Magnetization steps of spins 3/2 on a wheel of 8 with spokes to alternate sites

All 9 sites have spin s = 3/2. H = Σ J Sᵢ·Sⱼ over 12 bonds:
J = 1 on 1–2, 1–8, 1–9, 2–3, 3–4, 3–9, 4–5, 5–6, 5–9, 6–7, 7–8, 7–9
Bound the lowest energy E(S) of each total spin. With M the total Sᶻ, which M are provably the ground state's in H − hM?

Bounds on E(S) are rounded outwards (lower ones down, upper ones up). Gaps, steps and percentages come from the printed numbers.

The polarized state has E(27/2) = 12×2.25 = 27. A magnon Σ uᵢS⁻ᵢ lowers this by ε if εuᵢ = Σⱼ J sⱼ(uᵢ − uⱼ). Here Σⱼ J sⱼ is 4.5 on {1,3,5,7}, 3 on {2,4,6,8} and 6 on {9}, which leads to ε(ε − 3/2)²(ε − 3)(ε − 9/2)²(ε − 6)²(ε − 9) = 0. The largest ε is 9. With each spin split into 2s spins 1/2, magnons are bosons whose hard cores and SᶻSᶻ repulsion (J > 0) only raise the energy, so E(27/2 − k) ≥ 27 − 9k, and ε is the saturation field. A mode with this ε has u = 2 on {1,3,5,7}, −1 on {2,4,6,8} and −4 on {9}.

For S = 9/2, split H − (80/23)M into solvable pieces, whose minima add up to a lower bound. S(A) sums the spins on the sites A, and a ⊗ b → c gives the sizes of two spins and of their sum. M′ is a piece's own M:
  (5/23) S₁·S₂ − (10/23)M′ is least at 3/2 ⊗ 3/2 → 1: (5/23)×(−11/4) − (10/23)×1 = −95/92; likewise S₁·S₈, S₂·S₃, S₃·S₄, S₄·S₅, S₅·S₆, S₆·S₇ and S₇·S₈
  (8/23) S₁·S(2,8) − (20/23)M′ is least at 3/2 ⊗ 3 → 3/2: (8/23)×(−6) − (20/23)×(3/2) = −78/23; likewise S₃·S(2,4), S₅·S(4,6) and S₇·S(6,8)
  (3/23) S₉·S(1,3,5,7) is least at 3/2 ⊗ 6 → 9/2: (3/23)×(−21/2) = −63/46
  (10/23) S(1,3)·S(2,9) − (20/23)M′ is least at 3 ⊗ 3 → 1: (10/23)×(−11) − (20/23)×1 = −130/23; likewise S(1,7)·S(8,9), S(3,5)·S(4,9) and S(5,7)·S(6,9)
Bonds in several pieces get their full J: 10/23 + 8/23 + 5/23 = 1 on 1–2; 2×10/23 + 3/23 = 1 on 1–9 (and bonds equivalent by symmetry). The pieces' fields total 3×20/23 + 2×10/23 = 80/23 on 1…8; 4×20/23 = 80/23 on 9. The sum is −8×95/92 − 4×78/23 − 63/46 − 4×130/23 = −2107/46, so at M = S, E(S) ≥ −2107/46 + (80/23)S.

A moment bound minimizes ⟨H⟩ requiring only ⟨O†O⟩ ≥ 0 for spin polynomials O of a given degree (at degree 3, scalars and vectors on connected sites), and that S² acts as S(S+1) in the moments used. From degree 2 it also uses two facts about a sector's lowest state: ⟨[H, Sᵢ·Sⱼ×Sₖ]⟩ = 0, and ⟨[O, [H, O]]⟩ ≥ 0 for O = Σ c Sᵢ·Sⱼ. At S = 9/2 the sizes are 8 (<0.1 s), 113 (0.1 s) and 447 (0.4 s) moments. Certified bounds on E(S), with the pieces retuned for each S:
S | multiplets | magnons ≥ | pieces ≥ | degree 1 ≥ | degree 2 ≥ | degree 3 ≥ | trial ≤
25/2 | 8 | 18.000 | 18.000 | 2.506 | 17.908 | 17.999 | 18.000
23/2 | 36 | 9.000 | 9.080 | −4.900 | 9.783 | 9.971 | 9.981
21/2 | 120 | 0.000 | 1.120 | −11.628 | 2.584 | 2.837 | 2.864
19/2 | 321 | −9.000 | −6.385 | −17.712 | −3.802 | −3.523 | −3.480
17/2 | 720 | −18.000 | −12.828 | −23.175 | −9.498 | −9.208 | −9.158
15/2 | 1392 | −27.000 | −17.980 | −28.034 | −14.549 | −14.264 | −14.212
13/2 | 2352 | −36.000 | −22.583 | −32.300 | −18.981 | −18.715 | −18.663
11/2 | 3501 | −45.000 | −26.674 | −35.983 | −22.808 | −22.572 | −22.523
9/2 | 4600 | −54.000 | −30.153 | −39.091 | −26.038 | −25.840 | −25.797
7/2 | 5300 | −63.000 | −33.000 | −41.627 | −28.676 | −28.520 | −28.484
5/2 | 5256 | −72.000 | −33.000 | −43.596 | −30.722 | −30.608 | −30.581
3/2 | 4269 | −81.000 | −33.000 | −45.001 | −32.152 | −32.092 | −32.084
1/2 | 2400 | −90.000 | −33.000 | −41.746 | −30.021 | −29.867 | −29.730

Relative to the spectrum's width, about 27 + 32.084 = 59.084, the worst gaps to the trial energies are 102% for magnons (at S = 1/2), 7.6% for pieces (at S = 7/2), 26% for degree 1 (at S = 25/2), 0.58% for degree 2 (at S = 17/2) and 0.23% for degree 3 (at S = 1/2).

M = S is lowest wherever its trial energy − hS is below the lower bound − hS′ of every other spin S′. That proves these steps below saturation:
  M = 3/2 between h = 0 and −30.608 + 32.084 = 1.476
  M = 5/2 between h = −30.581 + 32.092 = 1.511 and −28.52 + 30.581 = 2.061
  M = 7/2 between h = −28.484 + 30.608 = 2.124 and −25.84 + 28.484 = 2.644
  M = 9/2 between h = −25.797 + 28.52 = 2.723 and −22.572 + 25.797 = 3.225
  M = 11/2 between h = −22.523 + 25.84 = 3.317 and −18.715 + 22.523 = 3.808
  M = 13/2 between h = −18.663 + 22.572 = 3.909 and −14.264 + 18.663 = 4.399
  M = 15/2 between h = −14.212 + 18.715 = 4.503 and −9.208 + 14.212 = 5.004
  M = 17/2 between h = −9.158 + 14.264 = 5.106 and −3.523 + 9.158 = 5.635
  M = 19/2 between h = −3.48 + 9.208 = 5.728 and 2.837 + 3.48 = 6.317
  M = 21/2 between h = 2.864 + 3.523 = 6.387 and 9.971 − 2.864 = 7.107
  M = 23/2 between h = 9.981 − 2.837 = 7.144 and 18 − 9.981 = 8.019
  M = 25/2 between h = 18 − 9.971 = 8.029 and 27 − 18 = 9
The widest of these, at 1/9 of the full M, spans 16% of the saturation field. With the upper and lower bounds swapped, the same test shows that S = 1/2 is never lowest at any h ≥ 0. The graph is bipartite, so Lieb–Mattis gives S = 3/2 at h = 0 without any numerics.